Sharing out the kinetic energy in H₆⁵⁺ as a piece of the diamond lattice

Nuclei 1–6, each of charge 1, are fixed at (0,1,3), (1,0,2), (2,1,1), (3,0,0), (3,2,2) and (4,3,1), in units of 1/√3. An electron in ℝ³, at distances r₁, …, r₆ from them, has H = −½Δ − 1/r₁ − … − 1/r₆ in atomic units. How well do fragments of fewer than 6 nuclei bound its ground energy E from below?

Bounds are rounded outwards (lower ones down, upper ones up). Gaps, and the percentages of them closed, come from the printed bounds.

The point group is C₁, and no two sites are equivalent. The distances are
site | to 1 | to 2 | to 3 | to 4 | to 5 | to 6
1 | 0 | 1 | 1.63 | 2.52 | 1.91 | 2.83
2 | 1 | 0 | 1 | 1.63 | 1.63 | 2.52
3 | 1.63 | 1 | 0 | 1 | 1 | 1.63
4 | 2.52 | 1.63 | 1 | 0 | 1.63 | 1.91
5 | 1.91 | 1.63 | 1 | 1.63 | 0 | 1
6 | 2.83 | 2.52 | 1.63 | 1.91 | 1 | 0

If H is an average of Hamiltonians with charges on fewer sites, E is at least the average of their ground energies, since H's ground state is a trial state for each of these fragments. Single atoms do best with charge 6 each and the weights 1/6, 1/6, 1/6, 1/6, 1/6 and 1/6, which gives E ≥ −18. For more sites, a search with linear programs picks weights, and charges in steps of 0.5. Beyond pairs it skips some sets of sites, favouring the most spread out. Pairs are certified in spheroidal coordinates, larger fragments by Birman–Schwinger.

With nearest-neighbour pairs:
−½Δ − 3/r₁ − 3/r₂ (sites 1 apart) ≥ −8.199, weight 1/3
−½Δ − 3/r₃ − 3/r₄ (sites 1 apart) ≥ −8.199, weight 1/3
−½Δ − 3/r₅ − 3/r₆ (sites 1 apart) ≥ −8.199, weight 1/3
The charges add up: (1/3)(3) = 1 on {1}; (1/3)(3) = 1 on {2}; (1/3)(3) = 1 on {3}; (1/3)(3) = 1 on {4}; (1/3)(3) = 1 on {5}; (1/3)(3) = 1 on {6}. So E ≥ −(1/3)(8.199) − (1/3)(8.199) − (1/3)(8.199) ≥ −8.199.

With all pairs:
−½Δ − 3/r₁ − 3/r₄ (sites 2.52 apart) ≥ −5.725, weight 1/3
−½Δ − 3/r₂ − 3/r₅ (sites 1.63 apart) ≥ −6.573, weight 1/3
−½Δ − 3/r₃ − 3/r₆ (sites 1.63 apart) ≥ −6.573, weight 1/3
The charges add up: (1/3)(3) = 1 on {1}; (1/3)(3) = 1 on {2}; (1/3)(3) = 1 on {3}; (1/3)(3) = 1 on {4}; (1/3)(3) = 1 on {5}; (1/3)(3) = 1 on {6}. So E ≥ −(1/3)(5.725) − (1/3)(6.573) − (1/3)(6.573) ≥ −6.291.

With triples:
−½Δ − 2/r₁ − 2/r₃ − 2/r₆ (sites 1.63, 2.83, 1.63 apart) ≥ −4.620, weight 1/2
−½Δ − 2/r₂ − 2/r₄ − 2/r₅ (sites 1.63, 1.63, 1.63 apart) ≥ −5.013, weight 1/2
The charges add up: (1/2)(2) = 1 on {1}; (1/2)(2) = 1 on {2}; (1/2)(2) = 1 on {3}; (1/2)(2) = 1 on {4}; (1/2)(2) = 1 on {5}; (1/2)(2) = 1 on {6}. So E ≥ −(1/2)(4.620) − (1/2)(5.013) ≥ −4.817.

With quadruples:
−½Δ − 0.5/r₁ − 1/r₂ − 1.5/r₃ − 1.5/r₆ (sites 1, 1.63, 2.83, 1, 2.52, 1.63 apart) ≥ −3.361, weight 4/15
−½Δ − 1.5/r₁ − 1.5/r₂ − 2/r₄ − 2/r₅ (sites 1, 2.52, 1.91, 1.63, 1.63, 1.63 apart) ≥ −5.464, weight 2/15
−½Δ − 2/r₁ − 1.5/r₃ − 1.5/r₄ − 1.5/r₆ (sites 1.63, 2.52, 2.83, 1, 1.63, 1.91 apart) ≥ −4.803, weight 2/15
−½Δ − 2/r₁ − 2/r₃ − 1/r₅ − 1/r₆ (sites 1.63, 1.91, 2.83, 1, 1.63, 1 apart) ≥ −5.001, weight 1/15
−½Δ − 2/r₁ − 2/r₃ − 1/r₅ − 1.5/r₆ ≥ −5.349, weight 2/15
−½Δ − 2/r₂ − 2/r₄ − 2/r₅ − 0.5/r₆ (sites 1.63, 1.63, 2.52, 1.63, 1.91, 1 apart) ≥ −5.348, weight 4/15
The charges add up: (4/15)(0.5) + (2/15)(1.5) + (2/15)(2) + (1/15)(2) + (2/15)(2) = 1 on {1}; (4/15)(1) + (2/15)(1.5) + (4/15)(2) = 1 on {2}; (4/15)(1.5) + (2/15)(1.5) + (1/15)(2) + (2/15)(2) = 1 on {3}; (2/15)(2) + (2/15)(1.5) + (4/15)(2) = 1 on {4}; (2/15)(2) + (1/15)(1) + (2/15)(1) + (4/15)(2) = 1 on {5}; (4/15)(1.5) + (2/15)(1.5) + (1/15)(1) + (2/15)(1.5) + (4/15)(0.5) = 1 on {6}. So E ≥ −(4/15)(3.361) − (2/15)(5.464) − (2/15)(4.803) − (1/15)(5.001) − (2/15)(5.349) − (4/15)(5.348) ≥ −4.738.

All 6 nuclei together, with 8 Sturmian shells each, give −4.465 ≤ E ≤ −4.453 in 2.2 s. Gaps are measured from −4.453.
fragments | site sets tried | lower | gap/(−E) | previous gap closed | added time
atoms | 6 | −18 | 304% | – | –
nearest-neighbour pairs | 5 | −8.199 | 84% | 72% | 70 ms
all pairs | 15 | −6.291 | 41% | 51% | 0.2 s
triples | 9 | −4.817 | 8.2% | 80% | 6.4 s
quadruples | 7 | −4.738 | 6.4% | 22% | 30 s

By weight, the chosen pairs are 1.93 apart, against 1.66 over all 15 pairs. Searching again without one pair takes −6.291 to −6.291 for {1,4}, −6.291 for {2,5} and −6.291 for {3,6}. The pair bound lets each fragment choose its own state, with these uncertified moments:
state | ⟨−½Δ⟩ | ⟨1/r⟩ at 1 | ⟨1/r⟩ at 2 | ⟨1/r⟩ at 3 | ⟨1/r⟩ at 4 | ⟨1/r⟩ at 5 | ⟨1/r⟩ at 6
{1,4}, charges 3, 3 | 4.34 | 1.68 | – | – | 1.68 | – | –
{2,5}, charges 3, 3 | 3.96 | – | 1.76 | – | – | 1.76 | –
{3,6}, charges 3, 3 | 3.96 | – | – | 1.76 | – | – | 1.76
all 6 | 1.3 | 0.669 | 1.00 | 1.43 | 0.871 | 1.09 | 0.674
On average they pay 4.09 of kinetic energy for 10.4 of attraction, where the real state pays 1.3 for 5.8.

The nuclei repel by at least 10.25, so the −8.199 from nearest-neighbour pairs, unlike the atoms' bound, puts this geometry above −0.5, the energy of hydrogen and 5 distant bare nuclei.